Tangent bounds for a 3D quantum dot with 9 spin-polarized electrons at coupling 1/4

In the 3D continuum and in oscillator units, 9 spin-polarized electrons have H = Σ (pᵢ² + rᵢ²)/2 + Σ 1/(4rᵢⱼ), with 36 pairs. Bound the lowest energy E.

Final and intermediate bounds are rounded outwards (lower ones down, upper ones up), with their coefficients rounded in the safe direction. Gaps come from the printed bounds.

1. No repulsion. The shells hold 1, 3, 5, with 13 quanta in all, so E ≥ 13 + 27/2 = 26.5.

2. One tangent. 1/r is convex in r², so 1/r ≥ 3/(2d) − r²/(2d³) for any d > 0, which leaves a solvable oscillator. The sum of rᵢⱼ² is the particle number times the sum of squared distances from the centre of mass, so only the relative modes soften, to a frequency Ω. Here Ω² = 1 − 2.25/d³ and the constant is 13.5/d. Filling shells, the relative modes give at least 25Ω. At and near the optimized d:
d = 2.3: Ω = √(1 − 2.25/2.3³) ≥ 0.9028 and E ≥ 3/2 + 25·0.9028 + 13.5/2.3 ≥ 29.939
d = 2.6: Ω = √(1 − 2.25/2.6³) ≥ 0.9338 and E ≥ 3/2 + 25·0.9338 + 13.5/2.6 ≥ 30.037
d = 3.2: Ω = √(1 − 2.25/3.2³) ≥ 0.9650 and E ≥ 3/2 + 25·0.9650 + 13.5/3.2 ≥ 29.843

3. Onsager's smearing. Smear each electron over a ball of radius 0.48R, which can only lower the repulsion, and add an opposite ball of charge 9 and radius R at their centre of mass. The field's energy is positive, a ball's own is 0.6Q²/radius, and the big one's potential at a distance s is at least 9(3R² − s²)/(2R³). So Σ 1/rᵢⱼ ≥ C/R − Σ rᵢⱼ²/(2R³), with C = 1.5·9² − 0.3·9²·0.48² − 0.6·9² − 0.6·9/0.48 ≥ 56.05, where step 2 had 54.
R = 2.55: Ω = √(1 − 2.25/2.55³) ≥ 0.9296 and E ≥ 3/2 + 25·0.9296 + 14.0125/2.55 ≥ 30.235

4. A determinant. Fill the unit oscillator's orbitals, labelled by Cartesian quanta: (0,0,0) (1,0,0) (0,1,0) (0,0,1) (2,0,0) (1,1,0) (1,0,1) (0,2,0) (0,1,1) for all spins parallel. The pair distribution follows from the form factors ⟨a|e^(ik·r)|b⟩, quoted without e^(−x/2), where x = k²/2. Each mode contributes the Laguerre polynomial Lₙ(y) on the diagonal, and the squared modulus (m!/n!)y^(n−m)[Lₘ^(n−m)(y)]² between m < n quanta, with y half the square of that component of k.
Averaged over directions, the square of the diagonal form factors' sum is 81 − 78x + 79x²/3 − 76x³/21 + 8x⁴/45.
Exchange removes the sum of all squared moduli, 9 + 61x²/15 − 24x³/35 + 8x⁴/45.
Halving the rest, Σ⟨e^(ik·rᵢⱼ)⟩ = (36 − 39x + 167x²/15 − 22x³/15)e^(−x). By Fourier transformation, xʲe^(−x) adds to ⟨rˢ⟩ the Gaussian's value times (−s/2)(1 − s/2)…(j − 1 − s/2).
In Σ⟨1/rᵢⱼ⟩ the powers of x count as 1, 1/2, 3/4, 15/8 times √(2/π), which gives (36 − 39/2 + 8.35 − 11/4)·√(2/π) ≤ 17.634.
No particle can lose a quantum, so the centre of mass is in its ground state, and the relative motion has the oscillator energy 13 + 12 = 25, half of it kinetic.

5. The upper bound. Stretching only the relative coordinates by t gives ⟨H⟩ ≤ 3/2 + 25/(2t²) + 25t²/2 + 4.4085/t. At t = 1.04, E ≤ 30.816.

Result: 30.235 ≤ E ≤ 30.816. Relative to the trial energy's rise above step 1, 4.316, the gaps are 18.0% (one tangent) and 13.5% (Onsager). The trial state's pairs have an rms distance of 1.04·√(9·25/36) ≈ 2.60 and a mean 1/r of 0.471, where step 2's tangent at d = 2.6 credits them with 0.385.

The smearing and the same determinant at other couplings, with gaps relative to the upper bound's rise above 53/2:
Coupling 0.05: 27.2583 ≤ 3/2 + 25·√(1 − 0.45/2.5³) + 2.8025/2.5 ≤ E ≤ 3/2 + (25/2)(1.01² + 1/1.01²) + 0.8817/1.01 ≤ 27.3780, a gap of 13.6%
Coupling 0.15: 28.7586 ≤ 3/2 + 25·√(1 − 1.35/2.5³) + 8.4075/2.5 ≤ E ≤ 3/2 + (25/2)(1.026² + 1/1.026²) + 2.6451/1.026 ≤ 29.1111, a gap of 13.5%
Coupling 0.375: 32.056 ≤ 3/2 + 25·√(1 − 3.375/2.6³) + 21.01875/2.6 ≤ E ≤ 3/2 + (25/2)(1.06² + 1/1.06²) + 6.61275/1.06 ≤ 32.909, a gap of 13.3%
Coupling 0.625: 35.602 ≤ 3/2 + 25·√(1 − 5.625/2.7³) + 35.03125/2.7 ≤ E ≤ 3/2 + (25/2)(1.1² + 1/1.1²) + 11.02125/1.1 ≤ 36.975, a gap of 13.1%
Coupling 1.25: 44.008 ≤ 3/2 + 25·√(1 − 11.25/2.9³) + 70.0625/2.9 ≤ E ≤ 3/2 + (25/2)(1.2² + 1/1.2²) + 22.0425/1.2 ≤ 46.550, a gap of 12.7%

Second case. 9 spin-polarized electrons have H = Σ (pᵢ² + rᵢ²)/2 + Σ 2/rᵢⱼ, with 36 pairs.

1. No repulsion. As in the last case.

2. One tangent. Here Ω² = 1 − 18/d³ and the constant is 108/d. Filling shells, the relative modes give at least 25Ω. At and near the optimized d:
d = 2.8: Ω = √(1 − 18/2.8³) ≥ 0.4242 and E ≥ 3/2 + 25·0.4242 + 108/2.8 ≥ 50.67
d = 3.1: Ω = √(1 − 18/3.1³) ≥ 0.6291 and E ≥ 3/2 + 25·0.6291 + 108/3.1 ≥ 52.06
d = 3.9: Ω = √(1 − 18/3.9³) ≥ 0.8345 and E ≥ 3/2 + 25·0.8345 + 108/3.9 ≥ 50.05

3. Onsager's smearing. Smear each electron over a ball of radius 0.48R, which can only lower the repulsion, and add an opposite ball of charge 9 and radius R at their centre of mass. The field's energy is positive, a ball's own is 0.6Q²/radius, and the big one's potential at a distance s is at least 9(3R² − s²)/(2R³). So Σ 1/rᵢⱼ ≥ C/R − Σ rᵢⱼ²/(2R³), with C = 1.5·9² − 0.3·9²·0.48² − 0.6·9² − 0.6·9/0.48 ≥ 56.05, where step 2 had 54.
R = 3.1: Ω = √(1 − 18/3.1³) ≥ 0.6291 and E ≥ 3/2 + 25·0.6291 + 112.1/3.1 ≥ 53.38

4. A determinant. As in the last case.

5. The upper bound. Stretching only the relative coordinates by t gives ⟨H⟩ ≤ 3/2 + 25/(2t²) + 25t²/2 + 35.268/t. At t = 1.3, E ≤ 57.16.

Result: 53.38 ≤ E ≤ 57.16. Relative to the trial energy's rise above step 1, 30.66, the gaps are 16.6% (one tangent) and 12.3% (Onsager). The trial state's pairs have an rms distance of 1.3·√(9·25/36) ≈ 3.25 and a mean 1/r of 0.377, where step 2's tangent at d = 3.1 credits them with 0.307.

The smearing and the same determinant at other couplings, with gaps relative to the upper bound's rise above 53/2:
Coupling 0.4: 32.416 ≤ 3/2 + 25·√(1 − 3.6/2.6³) + 22.42/2.6 ≤ E ≤ 3/2 + (25/2)(1.07² + 1/1.07²) + 7.0536/1.07 ≤ 33.322, a gap of 13.3%
Coupling 1.2: 43.360 ≤ 3/2 + 25·√(1 − 10.8/2.86³) + 67.26/2.86 ≤ E ≤ 3/2 + (25/2)(1.2² + 1/1.2²) + 21.1608/1.2 ≤ 45.815, a gap of 12.7%
Coupling 3: 64.96 ≤ 3/2 + 25·√(1 − 27/3.36³) + 168.15/3.36 ≤ E ≤ 3/2 + (25/2)(1.4² + 1/1.4²) + 52.902/1.4 ≤ 70.17, a gap of 11.9%
Coupling 5: 85.85 ≤ 3/2 + 25·√(1 − 45/3.8³) + 280.25/3.8 ≤ E ≤ 3/2 + (25/2)(1.6² + 1/1.6²) + 88.17/1.6 ≤ 93.49, a gap of 11.4%
Coupling 10: 130.21 ≤ 3/2 + 25·√(1 − 90/4.6³) + 560.5/4.6 ≤ E ≤ 3/2 + (25/2)(1.96² + 1/1.96²) + 176.34/1.96 ≤ 142.75, a gap of 10.8%